Seven quantum particles joined as a network of 12 bonds: bounds from springs

Seven distinguishable particles of mass 1 move in the three-dimensional continuum at zero total momentum. They are bonded along 16, 17, 23, 26, 27, 34, 35, 45, 46, 47, 56, 57, and H = Σpᵢ²/2mᵢ + Σ_bonds v(r), with ħ = 1. Bound the ground-state energy E for v = −1/r and v = r⁴.

Bounds are rounded outwards (lower ones down, upper ones up), and the constants in their formulas in the safe direction. Percentages come from the printed numbers.

If the kinetic energy is at least Σap², with each p conjugate to its bond, then E is at least the sum of the lowest levels e(a) of ap² + v. The naive split divides each particle's 1/2m equally among its bonds. Any springs kr²/2 on the bonds give a split that wastes nothing: if their ground state has ⟨r²⟩ = (3/2)D on a bond, then a = kD²/2 and p = Σₗ⟨rₗ·r⟩pₗ/⟨r²⟩ (optimized Hall–Post). In the tables D, a and e are rounded down in turn, and sums count each bond of a row. For k = 1 the normal modes' z = ω² solve (z − 3)(z − 4)(z − 5)(z³ − 12z² + 42z − 42) = 0, and are 1.74, 3, 3.66, 4, 5, 6.60, so Σω = ΣD ≈ 11.77.
bonds | naive a | D | a
16, 17 | 1/4 + 1/8 = 3/8 | 1.08519 | 0.58881
23 | 1/6 + 1/6 = 1/3 | 1.04128 | 0.54213
26, 27 | 1/6 + 1/8 = 7/24 | 0.99513 | 0.49514
34, 35 | 1/6 + 1/8 = 7/24 | 0.97621 | 0.47649
45 | 1/8 + 1/8 = 1/4 | 0.89442 | 0.39999
46, 47, 56, 57 | 1/8 + 1/8 = 1/4 | 0.93006 | 0.43250

For v = −1/r, scaling gives e(a) = −0.25/a. The best springs obey k ∝ 1/D^(3/2), solved by iteration (0.06 s) and rounded.
bond | naive e | e at k = 1 | tuned k | D | a | e
16 (×2) | −0.6667 | −0.4246 | 0.53 | 1.4255 | 0.5384 | −0.4644
23 | −0.7500 | −0.4612 | 0.66 | 1.2348 | 0.5031 | −0.4970
26 (×2) | −0.8572 | −0.5050 | 0.72 | 1.1658 | 0.4892 | −0.5111
34 (×2) | −0.8572 | −0.5247 | 0.8 | 1.0850 | 0.4708 | −0.5311
45 | −1.0000 | −0.6251 | 1 | 0.9345 | 0.4366 | −0.5727
46 (×4) | −1.0000 | −0.5781 | 0.89 | 1.0123 | 0.4560 | −0.5483
Summing over bonds gives E ≥ −10.5122 (naive), −6.3073 (k = 1) and −6.2761 (tuned k). Parabolas α + 0.131 kr²/2 that touch v lie above it, so envelope theory gives Σα + (3/2)Σω ≤ −8.3692 + 15.4191 × √0.131, and E ≤ −2.7884. A Gaussian with variances sD has ⟨H⟩ ≤ 3.8548/s − 9.0618/√s, so E ≤ −5.3255 at s = 0.724. Write it as exp(−ρ²/4s). Any function of this hyperradius ρ sees at most −0.85663∇² − 36.817/ρ in 18 dimensions, the operator that reproduces those terms, so E ≤ −5.4752.
Thus −6.2761 ≤ E ≤ −5.4752. Relative to the best upper bound, the three splits fall short by 92%, 15% and 15%, and the envelope misses by 49%. Tuning the springs closes 4% of the gap left at k = 1.

For v = r⁴, scaling gives e(a) ≥ 3.79967 a^(2/3). The best springs obey k ∝ D, solved by iteration (0.05 s) and rounded.
bond | naive e | e at k = 1 | tuned k | D | a | e
16 (×2) | 1.975 | 2.66929 | 1 | 1.09578 | 0.60036 | 2.70408
23 | 1.826 | 2.52628 | 0.97 | 1.06746 | 0.55264 | 2.55882
26 (×2) | 1.671 | 2.37810 | 0.94 | 1.02704 | 0.49576 | 2.38009
34 (×2) | 1.671 | 2.31800 | 0.93 | 1.01604 | 0.48003 | 2.32947
45 | 1.507 | 2.06274 | 0.87 | 0.94809 | 0.39101 | 2.03175
46 (×4) | 1.507 | 2.17305 | 0.89 | 0.97775 | 0.42541 | 2.14923
Summing over bonds gives E ≥ 19.995 (naive), 28.01200 (k = 1) and 28.01477 (tuned k). Parabolas α + 3.51 kr²/2 that touch v lie below it, so envelope theory gives Σα + (3/2)Σω ≥ −7.980 + 17.029 × √3.51, and E ≥ 23.923. A Gaussian with variances sD has ⟨H⟩ ≤ 4.2575/s + 186.58 s², so E ≤ 28.368 at s = 0.225. Functions of its hyperradius see at most −0.94612∇² + 0.51828 ρ⁴ in 18 dimensions, so E ≤ 28.275.
Thus 28.01477 ≤ E ≤ 28.275. Relative to the best upper bound, the three splits fall short by 29%, 0.93% and 0.92%, and the envelope misses by 15%. Tuning the springs closes 1% of the gap left at k = 1.